The anatomy of a DQG certificate for SeS₂ with Se–S1 at 3.5 Å, (12e, 9o)

The model geometry is C2v, with these bond lengths in Å: each Se–S 2.05. Angle: S1–Se–S2 116°. From there Se–S1 is set to 3.5 Å, the pieces moving rigidly. H is the Coulomb Hamiltonian of 12 electrons in the 9 natural orbitals of a ¹A′ CASSCF/cc-pVDZ solution, with 27 inner orbitals (21 a′, 6 a″) kept full. This finite model is defined by its integrals in double precision, and its lower bounds say nothing about the continuum.

Orbitals (Cs labels; main atomic weights):
1 (a′): mainly s; Se 4s 48%, S2 3s 39%
2 (a′): in-plane π(Se–S2); S2 3p 52%, Se 4p 46%
3 (a″): π(Se–S2); S2 3p 50%, Se 4p 49%
4 (a′): σ(Se–S2); S2 3p 50%, Se 4p 46%
5 (a′): σ(Se–S1); S1 3p 49%, S2 3p 27%
6 (a″): mixed π; S1 3p 38%, S2 3p 31%, Se 4p 31%
7 (a″): π*(Se–S); S1 3p 62%, Se 4p 20%
8 (a′): σ*(Se–S1); S1 3p 50%, Se 4p 29%
9 (a′): σ*(Se–S2); Se 4p 44%, S2 3p 39%

The determinant Φ with occupations |222222000⟩ lies at −3194.5701 hartree. E is H's lowest singlet eigenvalue, in millihartree (mEh) from there, and −E will be called the correlation energy. Which spin and symmetry blocks of the D, Q and G conditions carry the lower bound, and which squares hold its slack?

Energy bounds are rounded outwards (lower ones down, upper ones up). The gaps and percentages that follow come from the printed numbers, except the channels' shares in Φ and Ψ, which are rounded to add up to 100%.

⟨H⟩ is linear in the one- and two-electron density matrices (the moments), so its minimum under conditions that every state obeys is a lower bound, here certified in interval arithmetic. The minimizing moments are called the optimum. With annihilators a, occupations n = a†a and their total N, ⟨B†B⟩ ≥ 0 for any linear combination B of monomials aa (D), a†a† (Q) or a†a (G). For aaa (T1) or a†aa (T2), the three-electron terms cancel in ⟨B†B + BB†⟩ ≥ 0. T2′ is ⟨B†B + CC†⟩ ≥ 0, where C is of type a†aa and B adds single annihilators to it. The moments are spin-invariant, and obey the sum rules ⟨X(N − 12)⟩ = ⟨XS_z⟩ = 0 for X = 1 or a†a. So the 12 electrons form 21 singlet and 45 triplet pairs, and the 6 holes 6 and 9. The singlet operators are P(p,q) = (a_p↑a_q↓ + a_q↑a_p↓)/√2, P(p,p) = a_p↑a_p↓ and C(p,q) = (a†_p↑a_q↑ + a†_p↓a_q↓)/√2, and the triplets are represented by R(p,q) = a_p↑a_q↑ and M(p,q) = a†_p↑a_q↓. Each condition thus splits into a singlet and a triplet channel, which are matrices with a row for each operator.

Full CI (1,292 ¹A′ functions) gives a state Ψ with the leading weights |222222000⟩ 0.269, |222220200⟩ 0.212, |222211110⟩ 0.188, |222202020⟩ 0.117, |222200220⟩ 0.104, |222221100⟩ 0.032 and occupations 1.996, 1.961, 1.961, 1.959, 1.308, 1.097, 0.942, 0.731, 0.046. With such a weight, Φ may lie well above the Hartree–Fock determinant, which would make relative gaps look smaller. Ψ proves E ≤ −311.556 and is numerically exact, so a lower bound's gap to that is its own slack. DQG gives E ≥ −321.18 in 0.9 s, a gap of 9.624 mEh, or 3.1% of the correlation energy.

The multipliers found write H − L = Σ w B†B, with L the bound and w ≥ 0 in mEh, up to the sum rules and the spin average. So in Φ the squares add up to −L = 321.18 mEh. These are the largest, with the leading terms of each normalized B (all such details are uncertified).
block | terms of B that annihilate Φ | its other terms | w | ⟨B†B⟩ in Φ | product
G singlet A′ | 0.40 C(4,9) − 0.35 C(5,8) − 0.30 C(6,7) + … | −0.28 C(7,6) − 0.24 C(8,5) + 0.19 C(5,5) − 0.15 C(4,4) + 0.14 C(6,6) + … | 671 | 0.17 | 114
G singlet A′ | 0.50 C(4,9) + 0.27 C(3,6) + 0.26 C(2,5) + … | 0.21 C(7,6) + 0.18 C(8,5) − 0.15 C(5,5) + 0.13 C(4,4) − 0.10 C(6,6) + … | 906 | 0.12 | 109
Q singlet A′ | 0.47 P†(5,8) + 0.44 P†(6,7) − 0.39 P†(5,5) + … | −0.39 P†(7,7) − 0.34 P†(8,8) + … | 104 | 0.27 | 28.1
Q singlet A′ | 0.43 P†(6,7) − 0.43 P†(5,8) + 0.36 P†(5,5) + … | −0.39 P†(7,7) + 0.28 P†(8,8) + … | 54.0 | 0.22 | 11.9
That is 82% of the sum.

In Ψ they add up to the gap, and the bound would be exact if every B annihilated Ψ. These are the largest there.
block | terms of B that annihilate Φ | its other terms | w | ⟨B†B⟩ in Ψ | product
G singlet A′ | 0.40 C(4,9) − 0.35 C(5,8) − 0.30 C(6,7) + … | −0.28 C(7,6) − 0.24 C(8,5) + 0.19 C(5,5) − 0.15 C(4,4) + 0.14 C(6,6) + … | 671 | 0.0018 | 1.21
G singlet A′ | 0.50 C(4,9) + 0.27 C(3,6) + 0.26 C(2,5) + … | 0.21 C(7,6) + 0.18 C(8,5) − 0.15 C(5,5) + 0.13 C(4,4) − 0.10 C(6,6) + … | 906 | 0.0013 | 1.18
G triplet A′ | 0.59 M(9,9) − 0.57 M(1,1) + 0.42 M(4,4) + … | −0.01 M(9,1) + … | 316 | 0.0019 | 0.600
Q singlet A′ | 0.83 P†(1,1) + 0.31 P†(1,9) + 0.23 P†(4,4) + … | 0.09 P†(8,8) + 0.09 P†(9,9) + 0.07 P†(7,7) | 428 | 0.0012 | 0.514
That is 36% of the sum.

Each channel's share of those two sums, over all its squares before rounding, and the bound without it:
channel | rows | in Φ | in Ψ | E ≥ without it | factor on the gap
D singlet | 45 | 1% | 4% | −321.67 | ×1.05
D triplet | 36 | < 1% | < 1% | −321.18 | ×1.00
Q singlet | 45 | 25% | 18% | −367.0 | ×5.76
Q triplet | 36 | < 1% | 9% | −324.52 | ×1.35
G singlet | 81 | 73% | 47% | −947 | ×66.0
G triplet | 81 | 1% | 22% | −324.44 | ×1.34

Without the G singlet, the optimum violates G, for example on orbitals 5 [σ(Se–S1)], 6 [mixed π], 7 [π*(Se–S)] and 8 [σ*(Se–S1)]. Take B₁ = a†₈↓a₅↓, B₂ = a†₅↑a₈↑ and B₃ = a†₆↑a₇↑.
rounded mean of | Ψ | optimum
B₁†B₁ = n₅↓(1−n₈↓) = n₅↓ − n₅↓n₈↓ | 0.570 | 0.409
B₂†B₂ = (1−n₅↑)n₈↑ = n₈↑ − n₅↑n₈↑ | 0.282 | 0.346
B₃†B₃ = (1−n₆↑)n₇↑ = n₇↑ − n₆↑n₇↑ | 0.387 | 0.337
B₁†B₂ = a†₅↓a₈↓a†₅↑a₈↑ = a†₅↑a†₅↓a₈↓a₈↑ | −0.355 | −0.334
B₁†B₃ = a†₅↓a₈↓a†₆↑a₇↑ = −a†₅↓a†₆↑a₈↓a₇↑ | −0.113 | −0.302
B₂†B₃ = a†₈↑a₅↑a†₆↑a₇↑ = −a†₆↑a†₈↑a₇↑a₅↑ | 0.112 | −0.023
For B = B₁ + B₂ + B₃, the last column gives ⟨B†B⟩ = 0.409 + 0.346 + 0.337 − 2×0.334 − 2×0.302 − 2×0.023 = −0.226, against 0.527 in Ψ.

Without the Q singlet, the optimum violates Q, for example on orbitals 2 [in-plane π(Se–S2)], 5 [σ(Se–S1)] and 8 [σ*(Se–S1)]. Take B₁ = a†₈↑a†₈↓, B₂ = a†₅↑a†₅↓ and B₃ = a†₂↑a†₂↓.
rounded mean of | Ψ | optimum
B₁†B₁ = (1−n₈↑)(1−n₈↓) = 1 − n₈↑ − n₈↓ + n₈↑n₈↓ | 0.525 | 0.576
B₂†B₂ = (1−n₅↑)(1−n₅↓) = 1 − n₅↑ − n₅↓ + n₅↑n₅↓ | 0.241 | 0.273
B₃†B₃ = (1−n₂↑)(1−n₂↓) = 1 − n₂↑ − n₂↓ + n₂↑n₂↓ | 0.002 | −0.003
B₁†B₂ = a₈↓a₈↑a†₅↑a†₅↓ = a†₅↑a†₅↓a₈↓a₈↑ | −0.355 | −0.418
B₁†B₃ = a₈↓a₈↑a†₂↑a†₂↓ = a†₂↑a†₂↓a₈↓a₈↑ | −0.012 | −0.117
B₂†B₃ = a₅↓a₅↑a†₂↑a†₂↓ = a†₂↑a†₂↓a₅↓a₅↑ | 0.008 | −0.081
The last column's −0.003 for B₃ is already impossible, and the cross terms make it worse. For B = B₁ + B₂ + B₃, ⟨B†B⟩ = 0.576 + 0.273 − 0.003 − 2×0.418 − 2×0.117 − 2×0.081 = −0.386, against 0.050 in Ψ.

Without the Q triplet, the optimum violates Q, for example on orbitals 3 [π(Se–S2)], 6 [mixed π] and 7 [π*(Se–S)]. Take B₁ = a†₃↑a†₇↑ and B₂ = a†₃↑a†₆↑.
rounded mean of | Ψ | optimum
B₁†B₁ = (1−n₃↑)(1−n₇↑) = 1 − n₃↑ − n₇↑ + n₃↑n₇↑ | 0.002 | 0.002
B₂†B₂ = (1−n₃↑)(1−n₆↑) = 1 − n₃↑ − n₆↑ + n₃↑n₆↑ | 0.001 | 0.001
B₁†B₂ = −(1 − n₃↑)a†₆↑a₇↑ | −0.001 | −0.008
In the last column the cross term's size exceeds the Cauchy–Schwarz limit √(0.002×0.001) = 0.001. For B = B₁ + B₂, ⟨B†B⟩ = 0.002 + 0.001 − 2×0.008 = −0.013, against 0.001 in Ψ.

Without the G triplet, the optimum violates G, for example on orbitals 5 [σ(Se–S1)] and 6 [mixed π]. Take B₁ = a†₆↑a₆↓ and B₂ = a†₅↑a₅↓.
rounded mean of | Ψ | optimum
B₁†B₁ = (1−n₆↑)n₆↓ = n₆↓ − n₆↑n₆↓ | 0.127 | 0.042
B₂†B₂ = (1−n₅↑)n₅↓ = n₅↓ − n₅↑n₅↓ | 0.105 | 0.020
B₁†B₂ = a†₆↓a₆↑a†₅↑a₅↓ = a†₅↑a†₆↓a₆↑a₅↓ | −0.064 | −0.067
In the last column the cross term's size exceeds the Cauchy–Schwarz limit √(0.042×0.020) = 0.029. For B = B₁ + B₂, ⟨B†B⟩ = 0.042 + 0.020 − 2×0.067 = −0.072, against 0.104 in Ψ.

Dropping a single symmetry block of G gives these lower bounds, and factors on the gap.
symmetry | rows | singlet | triplet
A′ | 45 | −947 (×66.0) | −324.40 (×1.33)
A″ | 36 | −323.73 (×1.26) | −321.21 (×1.00)

Adding three-index channels to DQG, one at a time:
added | rows | E ≥ | gap closed | seconds
T1 doublet | 240 | −319.33 | 19% | 1.7
T1 quartet | 84 | −320.94 | 2.5% | 1
T2′ doublet | 738 | −312.866 | 86% | 12
T2′ quartet | 324 | −317.95 | 34% | 2.0
all four | 1386 | −312.866 | 86% | 16